CH₃ torsion in ethyl thiocyanate: the A–E splitting

The CH₃ group of ethyl thiocyanate (SMILES CCSC#N), with the dihedral C–C–S–C near 175°, turns about its C–C bond. In cm⁻¹, on 2π-periodic functions,

H = −5.73 d²/dφ² + V, V = 1096(1 − cos 3φ)/2 − 5(1 − cos 6φ)/2.

V was fitted to MP2/def2-TZVP energies along a relaxed scan, and F = 5.73 comes from the reduced moment of inertia; the rounded numbers define H.

H mixes the waves exp(imφ) only within a class of m modulo 3. Let E_A and E_E be the lowest levels for m ≡ 0 and m ≡ 1, and bound δ = E_E − E_A. All claims are about this model, not about experiment.

Bounds, including derived ones, are rounded outwards (lower ones down, upper ones up). Widths, ratios and the difference of two Ritz values come from the printed numbers.

With c = cos 3φ, V = 543 − 548c + 5c² ≥ 0. The positive function exp(bc) has local energy Hψ/ψ = V + 51.57(bc − b²(1 − c²)). At b = 2.16 that is 302.395 − 436.6088c + 245.605c², least at c = 0.889, so by Barta's inequality both levels are at least 108.35.

In plane waves the diagonal is 5.73m² + 545.5, and m is coupled to m ± 3 by −274 and to m ± 6 by 1.25. For E_E keep the 5 waves m = −5, −2, 1, 4, 7, whose diagonal entries are 688.75, 568.42, 551.23, 637.18, 826.27. The lowest eigenvector of this block is about (0.271, 0.560, 0.635, 0.428, 0.166), and gives E_E ≤ 125.9.

Since V ≥ 0 and E_E ≤ 125.9, on the omitted waves H − E_E is at least the diagonal matrix 5.73m² − 125.9, which is 240.82 at m = −8, 447.1 at m = 10, 567.43 at m = −11 and 842.47 at m = 13, and larger beyond. Eliminating them (a Schur complement) therefore takes at most Σₘ H_am H_mb/(5.73m² − 125.9) from the block, as a matrix in a and b. The corners lose 274²/240.82 + 1.25²/567.43 = 311.75 at m = −5 and 274²/447.1 + 1.25²/842.47 = 167.92 at m = 7; the off-diagonal entries beside them lose −1.42 and −0.766, and the diagonal loses 0.00649 at m = −2 and 0.00349 at m = 4. With 76.3 subtracted from its diagonal, the lowered block has the positive pivots 300.7, 245.0, 171.1, 126.4, 0.030. So E_E ≥ 76.3.

Keeping more waves of least |m| in each class gives (fewer than 3 do not bound δ, and are left out):

waves | E_A | E_E | δ | width/final δ | time
3 | [−2753, 184] | ≤ 188.0 | no bound | – | 6 ms
5 | [95.4, 124.0] | [76.3, 125.9] | [−48, 31] | 3300000 | 20 ms
7 | [114.0, 115.4] | [113.6, 115.7] | [−1.8, 1.7] | 150000 | 30 ms
9 | [114.618, 114.657] | [114.606, 114.677] | [−0.06, 0.06] | 5100 | 40 ms
11 | [114.63061, 114.63125] | [114.6304, 114.6319] | [−0.0009, 0.0013] | 93 | 70 ms
13 | [114.6307585, 114.6307649] | [114.630780, 114.630797] | [1.5×10⁻⁵, 3.9×10⁻⁵] | 1.0 | 100 ms
15 | [114.630759698, 114.630759736] | [114.63078332, 114.63078344] | [2.358×10⁻⁵, 2.375×10⁻⁵] | 0.0072 | 100 ms
17 | [114.63075970376, 114.63075970391] | [114.63078333720, 114.63078333769] | [2.363329×10⁻⁵, 2.363393×10⁻⁵] | 2.7×10⁻⁵ | 200 ms

With 3 waves the omitted floor, 143.25 at |m| = 5, is not above the rounded upper bound 188, so E_E has no Schur bound. Barta's bound misses E_A by 6.3, or 270000 times δ, and the Schur bound overtakes it with 7 waves. The two levels' brackets separate with 13 waves. The difference of two Ritz values is no bound: with 11 waves it is 0.00065. For ethyl thiocyanate the splitting is 708.50 to 708.53 kHz, 4.12×10⁻⁶ of the free rotor's value 5.73 cm⁻¹.

Changing one thing at a time:

change | waves | E_A | δ | lower end/2.363329×10⁻⁵
CD₃ (F = 3.09) | 23 | [84.809, 84.810] | [2.654×10⁻⁸, 2.655×10⁻⁸] | 0.00112
CT₃ (F = 2.21) | 27 | [71.947, 71.948] | [2.548×10⁻¹⁰, 2.549×10⁻¹⁰] | 1.08×10⁻⁵
cos 6φ term dropped | 17 | [115.55, 115.56] | [2.27897×10⁻⁵, 2.27908×10⁻⁵] | 0.964
coefficient 1096 lowered to 930 | 17 | [105.18, 105.19] | [8.914×10⁻⁵, 8.915×10⁻⁵] | 3.77
coefficient 1096 raised to 1300 | 19 | [125.29, 125.30] | [5.208×10⁻⁶, 5.209×10⁻⁶] | 0.220

Without the term in cos 6φ H is Mathieu's operator with q = 1096/51.57 ≈ 21.2527. The deep-well formula 309.42·√(2/π)·q^(3/4)·exp(−4√q) gives 2.396×10⁻⁵, which is 1.05 times the certified 2.27897×10⁻⁵.

Gaps and ratios use the printed bounds unless stated. Intermediate decimals and uncertified values are each rounded from full precision. The final splitting is the row with 17 waves.